Zero-point isotope shift between ²⁴Mg¹⁴N⁻ and ²⁶Mg¹⁴N⁻

The ³Π state of ²⁴Mg¹⁴N⁻, not rotating and with electron spin ignored, is modelled in cm⁻¹ on the whole line by

H = −6.17768 d²/dx² + V, V = 11170y² + 200y⁴ − 200y⁵, y = 1 − e⁻ˣ < 1.

Here x = 1.8(r − 1.987) for a bond length r in Å, and the reduced mass 8.8413 u gives the kinetic coefficient K = 6.17768. V was fitted to B3LYP/def2-TZVPPD energies from 1.73 to 2.52 Å (rms error 7 cm⁻¹ about its unrounded minimum) and made to keep a single well outside that range; the rounded numbers define H.

For ²⁶Mg¹⁴N⁻ (reduced mass 9.09916 u) V is the same and K = 6.00261. With E(K) the lowest eigenvalue, bound Δ = E(6.17768) − E(6.00261), and the rms spread of r in ²⁴Mg¹⁴N⁻. All claims are about this model, not about experiment.

Bounds, including derived ones and any figure marked "at least", are rounded outwards (lower ones down, upper ones up). Percentages of Δ come from the printed bounds, and ⟨V⟩ is the printed upper bound less the kinetic energy.

Sturm's theorem gives V ≥ 11170y², a Morse curve, so at each K used below

E(K) ≥ √(11170K) − K/4.

This is 261.1430 for ²⁴Mg¹⁴N⁻ and 257.4378 for ²⁶Mg¹⁴N⁻. The state exp(−px − be⁻ˣ) has kinetic energy Kp/2. For ²⁴Mg¹⁴N⁻, p = 42.1 and b = 42.6 give 130.040164 and ⟨V⟩ ≈ 131.186890, so E ≤ 261.227054, with energy variance 0.2233. For ²⁶Mg¹⁴N⁻, p = 42.7 and b = 43.2 give 128.155724 and ⟨V⟩ ≈ 129.363692, so E ≤ 257.519416, with energy variance 0.1215. From V ≥ 11100y², the next levels are at least 771.6 and 760.8. Temple's inequality subtracts 0.2233/510.37 and 0.1215/503.28, leaving the lower bounds 261.226615 and 257.519173.

Subtracting gives 3.62 ≤ Δ ≤ 3.79 with the Morse bound. But H is linear in K, so E(K) is concave, and the slope Δ/0.17507 lies between those of chords reaching a distance h further out on either side, to fictitious masses. Errors in E are then multiplied by 0.17507/h, while curvature costs more as h grows. With h = 0.2, the Morse formula gives E(6.37768) ≥ 265.3113 and E(5.80261) ≥ 253.1375, so

(265.3113 − 261.227054)/0.2 ≤ Δ/0.17507 ≤ (257.519416 − 253.1375)/0.2, or 3.57 ≤ Δ ≤ 3.84.

The table repeats this with three grades of bound on E, each also calculated at the fictitious masses. The last multiplies the trial state by a sextic in y (4 ms per mass), which gives [261.2268383, 261.2268384] and [257.5193026, 257.5193027] for the two real ones.

Δ from | Morse | Temple | Temple, 7 functions
subtraction | [3.62, 3.79] | [3.70719, 3.70789] | [3.7075356, 3.7075358]
h = 3 | [3.3, 4.4] | [3.3, 4.4] | [3.3, 4.4]
h = 0.9 | [3.53, 3.91] | [3.55, 3.89] | [3.55, 3.89]
h = 0.2 | [3.57, 3.84] | [3.65, 3.77] | [3.65, 3.77]
h = 0.06 | [3.42, 3.98] | [3.670, 3.745] | [3.671, 3.745]
h = 0.01 | [2.2, 5.2] | [3.673, 3.740] | [3.679, 3.737]

With the Morse bound, subtraction (4.6% of Δ) beats the best chords (7.3%, at h = 0.2). With Temple's, subtraction (0.019% of Δ) beats the best chords (1.8%, at h = 0.01). With 7 functions, subtraction (5.4×10⁻⁶% of Δ) beats the best chords (1.6%, at h = 0.01). The table's best ends give 3.7075356 ≤ Δ ≤ 3.7075358 cm⁻¹. The harmonic rule √11170·(√6.17768 − √6.00261) = 3.74892 is too high by at least 0.041; less the Morse term 0.17507/4 it is 3.70515, too low by at least 0.0023.

The slope dE/dK is ⟨−d²/dx²⟩. Chords to K = 6.17768 ± 0.006, with 11 functions, put it between 21.0194 and 21.0299, so Heisenberg's inequality gives Var x ≥ 1/(4·21.0299). In the other direction, the sum rule Σₙ(Eₙ − E₀)|x₀ₙ|² = 6.17768 gives Var x ≤ 6.17768/(E₁ − E₀). From V ≥ 11170y², E₂ ≥ 1274, and Lehmann's method with 10 functions proves E₁ − E₀ ≥ 513.329. Dividing by the scale 1.8 Å⁻¹, the rms spread of r in ²⁴Mg¹⁴N⁻ lies in [6.057, 6.095] pm. A grid solution has 6.076 pm, with 1.2% of the sum rule beyond n = 1 (both uncertified). The harmonic value 6.0243 pm is too low by at least 0.032 pm.

Gaps and ratios use the printed bounds unless stated. Intermediate decimals and uncertified values are each rounded from full precision.